A lower bound from overlapping impurity models for a 16-site piece of the square lattice in the Hubbard model

The sites, with one orbital each, lie on a square grid:

 1   2   3   4   5   6   7
 8   9  10      11  12  13
        14  15  16

The 20 nearest-neighbour bonds are 1–2–…–7, 8–9–10, 11–12–13, 14–15–16, 1–8, 2–9, 3–10, 5–11, 6–12, 7–13, 10–14 and 11–16. The Hamiltonian is H = −Σ tᵢⱼhᵢⱼ + U Σ nᵢ↑nᵢ↓, where hᵢⱼ = Σσ (c†ᵢσ cⱼσ + h.c.) hops along a bond. The hopping tᵢⱼ is 0.3 on the diagonals 1–9, 2–8, 2–10, 3–9, 4–10, 4–11, 5–12, 6–11, 6–13, 7–12, 9–14, 10–15, 11–15 and 12–16, and 1 on the other bonds, with U = 4.

We bound E₀, the lowest energy of this finite lattice model with 10 electrons, by writing H as small impurity models plus free electrons.

Bounds are rounded outwards (lower ones down, upper ones up). Gaps and their percentages come from the printed numbers.

The one-electron levels are −3.185, −2.935, −1.803, −1.423, −1.238, −0.379, 0.008, 0.243, 0.392, 0.858, 0.988, 1.284, 1.460, 1.592, 2.018 and 2.121, so 10 free electrons close a shell below a gap of 0.859. The best determinant found, which breaks spin symmetry with |n↑ − n↓| up to 0.37, gives −14.900 and a matrix-product state of bond dimension 320 gives E₀ ≤ −16.876. The difference, 1.976, serves as the correlation energy.

Let P be the spin-summed density matrix of free electrons at a temperature τ. For τ = 0.5, the best of seven tried for single sites, the chemical potential is −0.85 and the occupations, each rounded from its full value, are 1.98, 1.97, 1.74, 1.52, 1.37, 0.56, 0.31, 0.20, 0.15, 0.06, 0.05, 0.03, 0.02 (×2) and 0.01 (×2). In P, site i is tied to just one other orbital, its bath fᵢ ∝ Σ Pᵢⱼcⱼ over j ≠ i. Since 4n↑n↓ = 2(n − 1)² + 2(n − 1), we take from H, for each site, the two-orbital piece 2(nᵢ − 1)² − vΣσ(c†ᵢσfᵢσ + h.c.) + a(nᵢ − 1) + b(Σσ f†ᵢσfᵢσ − 1), with fᵢ normalized. What remains has no interaction, and the lowest energies of all the parts add up to a lower bound, although the fᵢ overlap. A piece's lowest energy is taken over all electron numbers. Below, fᵢ is row i of 100P, rounded and without its smallest entries, for the first of the equivalent sites; v, a and b are tuned; and the slack is the piece's mean in the symmetry-averaged trial state less its bound.

sites | fᵢ ∝ | v | a | b | energy ≥ | slack
1, 7 | 49c₈ + 41c₂ + 30c₉ − 9c₁₄ − 8c₄ − 7c₁₀ − 4c₁₅ + 2c₁₁ + 2c₁₂ + 2c₁₆ | 0.54 | 2.15 | 0.29 | −0.7682 | 0.071
2, 6 | 41c₁ + 41c₉ + 36c₃ + 31c₈ + 20c₁₀ + 7c₄ − 6c₁₅ − 4c₁₄ − 3c₅ − 2c₁₁ − 2c₁₆ | 0.63 | 2.12 | 0.23 | −0.9289 | 0.061
3, 5 | 45c₄ + 42c₁₀ + 36c₂ + 21c₉ + 11c₅ − 7c₁₆ − 6c₈ + 5c₁₄ − 5c₁₅ − 4c₁₂ − 3c₆ − 2c₁₁ | 0.58 | 1.99 | 0.33 | −0.7645 | 0.094
4 | 45c₃ + 45c₅ + 19c₁₀ + 19c₁₁ − 10c₈ − 10c₁₃ − 8c₁ − 8c₇ + 7c₂ + 7c₆ − 7c₁₅ − 4c₁₄ − 4c₁₆ − 2c₉ − 2c₁₂ | 0.51 | 2.05 | 0.26 | −0.6925 | 0.077
8, 13 | 49c₁ + 40c₉ + 31c₂ − 10c₄ − 6c₃ − 4c₁₄ − 4c₁₅ − 2c₁₀ + 2c₁₂ | 0.49 | 2.12 | 0.26 | −0.6866 | 0.070
9, 12 | 41c₂ + 40c₈ + 36c₁₀ + 30c₁ + 21c₃ + 17c₁₄ − 4c₅ − 3c₁₁ + 3c₁₅ − 3c₁₆ − 2c₄ + 2c₇ + 2c₁₃ | 0.69 | 1.92 | −0.09 | −1.0784 | 0.082
10, 11 | 46c₁₄ + 42c₃ + 36c₉ + 23c₁₅ + 20c₂ + 19c₄ − 7c₁ − 5c₁₁ − 3c₁₂ − 2c₅ − 2c₆ + 2c₇ − 2c₈ | 0.61 | 2.06 | 0.35 | −0.8320 | 0.105
14, 16 | 49c₁₅ + 46c₁₀ + 17c₉ + 13c₁₆ − 9c₁ − 7c₅ + 5c₃ − 4c₂ − 4c₄ − 4c₈ − 3c₁₂ − 2c₆ + 2c₇ | 0.54 | 2.03 | 0.3 | −0.7217 | 0.073
15 | 49c₁₄ + 49c₁₆ + 23c₁₀ + 23c₁₁ − 7c₄ − 6c₂ − 6c₆ − 5c₃ − 5c₅ − 4c₁ − 4c₇ − 4c₈ − 4c₁₃ + 3c₉ + 3c₁₂ | 0.61 | 1.91 | 0.3 | −0.7963 | 0.070

The 16 pieces add up to at least −13.0494. H's one-body matrix less theirs has eigenvalues e = −3.8216, −3.4453, −2.7790, −2.5355, −2.5346, −2.5338, −2.5320, −2.5011, −2.4471, −2.1827, −2.1054, −1.8721, −1.6871, −1.5600, −1.0844 and −1.0182, and the remainder is Σ e(n − 1) over those orbitals, plus (U/2)(10 − 16) = −12. With 10 electrons Σ e(n − 1) is at least 6.407, so E₀ ≥ −12 + 6.407 − 13.0494 = −18.6424. The 16 pieces' slacks add up to 1.259, which is 71% of the 1.7664 between this and the upper bound. The pieces take so much hopping that the gap at the Fermi level shrinks from 0.859 to almost nothing in the remainder.

With P unrounded, τ sets how far the baths reach. A piece can also be a bond with its baths (orthogonalized to it and each other), any one-body terms and tuned shares of U. Each bound is found and verified in about 0.3 s for sites and 1.8 s for bonds, and gaps are shares of the correlation energy.

τ | neighbours' share of Σ Pᵢⱼ², i ≠ j | E₀ ≥ from 16 sites | gap | E₀ ≥ from 20 bonds | gap
0.1 | 68% | −19.049 | 110% | −17.979 | 56%
0.2 | 71% | −18.897 | 102% | −17.928 | 53%
0.3 | 74% | −18.725 | 94% | −17.879 | 51%
0.5 | 80% | −18.607 | 88% | −17.779 | 46%
0.7 | 83% | −18.725 | 94% | −17.730 | 43%
1 | 86% | −18.971 | 106% | −17.759 | 45%
2 | 89% | −19.267 | 121% | −17.922 | 53%

Without baths, the bounds and gaps are −21.169 (217%) for sites, −20.300 (173%) for bonds, −19.394 (127%) for triples and −18.559 (85%) for connected sets of four. At best, −17.730 ≤ E₀ ≤ −16.876. At other U, the best of those temperatures give:

U | best determinant | E₀ ≤ | τ | E₀ ≥ from sites | gap | τ | E₀ ≥ from bonds | gap
0.5 | −20.3750 | −20.4136 | 0.1 | −20.4877 | 192% | 0.1 | −20.4468 | 86%
1 | −19.582 | −19.732 | 0.2 | −19.995 | 175% | 0.1 | −19.854 | 81%
2 | −17.999 | −18.569 | 0.3 | −19.330 | 134% | 0.2 | −18.976 | 71%
8 | −11.508 | −15.010 | 0.7 | −17.967 | 84% | 1 | −16.483 | 42%